Ground state of 13 particles with the Coulomb repulsion 1/r on a sphere under gravity

13 identical classical particles lie on the sphere ρ² + z² = 1, each with the energy U = 10(1 + z) (ρ is the distance from the z axis). Each of the 78 pairs adds v = 1/r, with r the straight-line distance. Enclose the lowest energy E₀ over all configurations.

Bounds are rounded outwards (lower ones down, upper ones up). Gaps come from the printed bounds.

The tangent in r² at r = 1.47 gives v ≥ 1.0204 − 0.15741r² (rounded outwards). All points lie in a ball of squared radius 1, so Σ_pairs r² ≤ 169, while U ≥ 0, and E₀ ≥ 52.9.

The best of 600 numerical descents (point group Cs), with its particles grouped by place on the meridian, and with distances and energies from the unrounded positions:
particles | ρ | z | azimuths φ (°) | nearest r | ΣU | Σv within
8 | 0.8 to 0.86 | −0.6 to −0.51 | 0 44 88 132 179 224 268 313 | 0.55 to 0.62 | 35.257 | 27.045
5 | 0.34 to 0.47 | −0.94 to −0.88 | 66 138 209 283 354 | 0.48 to 0.49 | 4.589 | 16.489
Pairs between rows add 45.631. The total, verified and rounded up, gives E₀ ≤ 129.011.

Let K(x, x′) = Σ_m K_m(s, s′) cos m(φ − φ′), s being the place on the meridian. If each K_m is a positive semidefinite form in a few functions of s, then Σ_ij K, with i = j included, is a sum of squares. Subtracting it and sharing the one-body terms among the pairs gives E₀ ≥ 78 min [v − 2K(x, x′) + W(x) + W(x′)] with W = [U − K(x, x)]/12. With functions adapted to the trial configuration above, a semidefinite program picks K at sampled positions, and the minimum is then bounded rigorously on small cells that cover all positions. Its dual, the relaxed optimum, is a pair distribution that no configuration need have. The table gives its (uncertified) particle count and mean z in zones cut midway between the rows above, omitting zones with under 0.01 and merging neighbours whose means nearly coincide. Gaps are relative to 13a|v′(a)| = 23.6, with a = 0.551 the median nearest distance.
functions for m = 0, 1, … | relaxed optimum | lower bound | gap | seconds
4 2 | 13 at −0.74 | 112.5 | 70% | 5.4
5 3 2 1 | 6.71 at −0.56, 6.29 at −0.87 | 125.58 | 15% | 7.1
7 5 4 2 2 | 7.47 at −0.57, 5.53 at −0.88 | 127.80 | 5.1% | 7.6
9 7 6 5 4 3 2 1 | 7.67 at −0.55, 5.33 at −0.9 | 128.834 | 0.75% | 7.3
12 10 9 8 7 6 5 4 3 2 1 | 7.84 at −0.56, 5.16 at −0.9 | 128.911 | 0.42% | 18

A harmonic costs nothing on a thin ring where its own sum vanishes. On the trial's largest row, the unrounded angles give Σ_ij cos m(φ − φ′) = 0.001, 0.02, 0.002, 0.002, 0.01, 0.21, 0.07, 63.03, 0.09, 0.64 for m = 1 to 10. Of the best kernel's gap of 0.100 (with shares from unrounded values), 12% is the trial's Σ_ij K, led by m = 0 (6%). Passing from sampled positions to whole cells loses 37%, and the rest is pairs above the minimum.

The number n of particles with z > cos(25π/32) ≈ −0.773 is 8 in the trial and 7.84 in the best kernel's relaxed optimum. Once n is fixed, pairs with two, one or no particles there can have separate minima. For n = 8 a new kernel gives 28 × 1.653163 + 40 × 1.652913 + 10 × 1.651848 ≥ 128.923. One more kernel is made for n = 0 to 7 together and one for n = 9 to 13 together (44 s in all), and each n takes the best bound from any kernel, the earlier ones included:
n | E, at least
0 to 5 | 129.045
6 | 128.992
7 | 128.941
8 | 128.923
9 | 128.929
10 | 128.989
11 to 13 | 129.055
Bounds above 129.011 rule out all but n = 6 to 10 for a ground state. In all, 128.923 ≤ E₀ ≤ 129.011, a gap of 0.37% against the tangent's 323%.